Ground-state bootstrap of a circuit of four Josephson junctions on three islands

Superconducting islands 1, 2 and 3 and the ground, 0, are joined by the junctions 1–0 (area 0.5), 1–3 (flux phase π), 2–3 and 3–0. A junction of the default area, 1, has capacitance C and Josephson energy 6, in units of e²/2C. A further capacitance 2C joins each of 1–2 and 2–3. H = 4nᵀc⁻¹n + V, where c is the capacitance matrix in units of C, nⱼ = −i ∂/∂φⱼ counts Cooper pairs, with no cut-off, and
  V = −3 cos φ₁ − 6 cos φ₃ + 6 cos(φ₁ − φ₃) − 6 cos(φ₂ − φ₃).
Bound the ground energy E₀ on both sides.

Bounds, including derived ones, are rounded outwards (lower ones down, upper ones up). Gaps and growth factors come from the printed numbers.

Here c = [3.5, −2, −1; −2, 5, −3; −1, −3, 5], so the charging energy is (64n₁² + 104n₁n₂ + 88n₁n₃ + 66n₂² + 100n₂n₃ + 54n₃²)/19. The ground state is invariant under (φ₁, φ₂, φ₃) → (−φ₁, −φ₂, −φ₃). For an angle θ, write i[H, θ] = 2κm with [θ, m] = i, and V′ = i[m, V]. The stationarity of m sin tθ is the recursion 2κt⟨m cos tθ m⟩ = ⟨V′ sin tθ⟩ − ½κt³⟨cos tθ⟩. For instance, at t = 1:
  θ = φ₁: κ = 64/19, m = n₁ + 0.8125n₂ + 0.6875n₃, V′ = 3 sin φ₁ + 4.125 sin φ₃ − 1.875 sin(φ₁ − φ₃) + 0.75 sin(φ₂ − φ₃)
    ⟨m cos θ m⟩ = (456 − 512⟨cos φ₁⟩ − 285⟨cos φ₃⟩ − 456⟨cos 2φ₁⟩ − 627⟨cos(φ₁ + φ₃)⟩ + 627⟨cos(φ₁ − φ₃)⟩ + 285⟨cos(2φ₁ − φ₃)⟩ − 114⟨cos(φ₁ + φ₂ − φ₃)⟩ + 114⟨cos(φ₁ − φ₂ + φ₃)⟩)/2048
  θ = φ₁ − φ₃: κ = 30/19, m = (10n₁ + n₂ − 5n₃)/15, V′ = 2 sin φ₁ − 2 sin φ₃ − 6 sin(φ₁ − φ₃) + 2.4 sin(φ₂ − φ₃)
    ⟨m cos θ m⟩ = (−285 + 95⟨cos φ₁⟩ + 95⟨cos φ₃⟩ − 75⟨cos(φ₁ − φ₃)⟩ + 114⟨cos(φ₁ − φ₂)⟩ − 95⟨cos(2φ₁ − φ₃)⟩ − 95⟨cos(φ₁ − 2φ₃)⟩ + 285⟨cos(2φ₁ − 2φ₃)⟩ − 114⟨cos(φ₁ + φ₂ − 2φ₃)⟩)/300

For a real periodic F, H is the local energy ε = (H exp F)/exp F plus a positive form in the operators ∂ⱼ − ∂ⱼF. Take
  F = 0.3 cos φ₁ + 0.8 cos φ₃ − 0.9 cos(φ₁ − φ₃) + 1.3 cos(φ₂ − φ₃)
  ∂₁F = −0.3 sin φ₁ + 0.9 sin(φ₁ − φ₃)
  ∂₂F = −1.3 sin(φ₂ − φ₃)
  ∂₃F = −0.8 sin φ₃ − 0.9 sin(φ₁ − φ₃) + 1.3 sin(φ₂ − φ₃)
  ε = (−4921 − 3060 cos φ₁ − 416 cos φ₂ − 6540 cos φ₃ + 288 cos 2φ₁ + 1056 cos(φ₁ + φ₃) + 7644 cos(φ₁ − φ₃) + 1404 cos(φ₁ − φ₂) − 8800 cos(φ₂ − φ₃) + 1728 cos 2φ₃ − 540 cos(2φ₁ − φ₃) + 312 cos(φ₁ + φ₂ − φ₃) − 720 cos(φ₁ − 2φ₃) − 312 cos(φ₁ − φ₂ + φ₃) + 416 cos(φ₂ − 2φ₃) + 1215 cos(2φ₁ − 2φ₃) − 1404 cos(φ₁ + φ₂ − 2φ₃) + 1690 cos(2φ₂ − 2φ₃))/1900
A sum of squares proves ε ≥ −11.2, so E₀ ≥ −11.2. With more harmonics,
  F = 0.24 cos φ₁ + 0.97 cos φ₃ − 0.95 cos(φ₁ − φ₃) + 1.79 cos(φ₂ − φ₃) − 0.04 cos 2φ₃ − 0.12 cos(2φ₂ − 2φ₃)
  ε = (−735748 − 324250 cos φ₁ − 69452 cos φ₂ − 528696 cos φ₃ + 18432 cos 2φ₁ + 94832 cos(φ₁ + φ₃) + 752568 cos(φ₁ − φ₃) + 204060 cos(φ₁ − φ₂) − 768 cos 2φ₂ + 5728 cos(φ₂ + φ₃) − 696080 cos(φ₂ − φ₃) + 167643 cos 2φ₃ − 45600 cos(2φ₁ − φ₃) + 34368 cos(φ₁ + φ₂ − φ₃) − 8448 cos(φ₁ + 2φ₃) − 83702 cos(φ₁ − 2φ₃) − 34368 cos(φ₁ − φ₂ + φ₃) + 9312 cos(2φ₂ − φ₃) + 69452 cos(φ₂ − 2φ₃) − 41904 cos 3φ₃ + 135375 cos(2φ₁ − 2φ₃) − 204060 cos(φ₁ + φ₂ − 2φ₃) + 7600 cos(φ₁ − 3φ₃) − 27360 cos(φ₁ − 2φ₂ + φ₃) + 224410 cos(2φ₂ − 2φ₃) − 5728 cos(φ₂ − 3φ₃) + 1728 cos 4φ₃ − 4608 cos(φ₁ + 2φ₂ − 2φ₃) + 4608 cos(φ₁ − 2φ₂ + 2φ₃) − 9312 cos(2φ₂ − 3φ₃) + 27360 cos(φ₁ + 2φ₂ − 3φ₃) − 85920 cos(3φ₂ − 3φ₃) + 768 cos(2φ₂ − 4φ₃) + 5760 cos(4φ₂ − 4φ₃))/190000
Now ε ≥ −10.75, so E₀ ≥ −10.75.

At level L, an operator O combines products of up to L of V's exponentials, and of up to L − 1 with one nⱼ. Every state has ⟨O†O⟩ ≥ 0, and the ground state is stationary and has ⟨O†[H, O]⟩ ≥ 0 too. The least and greatest ⟨H⟩ that they allow bound E₀, by exactly checked semidefinite duals. The gap is from the lower bound to the best trial energy, relative to the zero-point energy, E₀ − min V ≈ 5.04.

L | operators | lower, from ⟨O†O⟩ alone | lower | upper | gap | seconds
1 | 12 | −10.60 | −10.44 | none | 0.096 | 0.1
2 | 62 | −10.010 | −9.9662 | −8.65 | 0.0017 | 7

Trial states give E₀ ≤ −5.89 (a product state) and E₀ ≤ −9.9575 (all |nⱼ| ≤ 9). With constraints left out at level 2:

restriction | lower | distance from the best trial energy grows by
no exponential multiplies an nⱼ | −10.07 | ×13
no product of two exponentials | −10.032 | ×8.6
no new operator uses φ₁ | −9.979 | ×2.5
no new operator uses φ₁ − φ₃ | −10.006 | ×5.6
no new operator uses φ₂ − φ₃ | −10.06 | ×12

The constraints bound other means too. The last two columns are uncertified.

mean of | certified at level 2, with ⟨H⟩ ≤ the trial energy | an optimum of ⟨O†O⟩ ≥ 0 at level 1 | product state
cos φ₁ | [−0.447, −0.411] | −0.35 | −0.47
cos(φ₁ − φ₃) | [−0.770, −0.758] | −0.75 | −0.39
cos(φ₂ − φ₃) | [0.8539, 0.8570] | 0.86 | 0.58
cos φ₃ | [0.632, 0.672] | 0.65 | 0.83
n₁² | [0.502, 0.536] | 0.39 | 0.12
n₁n₂ | [−0.180, −0.160] | −0.14 | 0 within 10⁻⁴
n₃² | [1.388, 1.434] | 1.15 | 0.69

The mean of −3 cos φ₁ is provably positive, so that term is frustrated. O = −0.2 sin φ₁ + 0.3 sin φ₃ − sin(φ₁ − φ₃) − 0.8 sin(φ₂ − φ₃) has zero mean, ⟨O[H, O]⟩ ≤ 1.284 and ⟨O²⟩ ≥ 0.585, so E₁ − E₀ ≤ 2.195 (diagonalization gives 1.856). With a flux phase of 0 on junction 1–3 instead, level 2 and a trial state put E₀ in [−13.7743, −13.7661], lower by at least 3.79.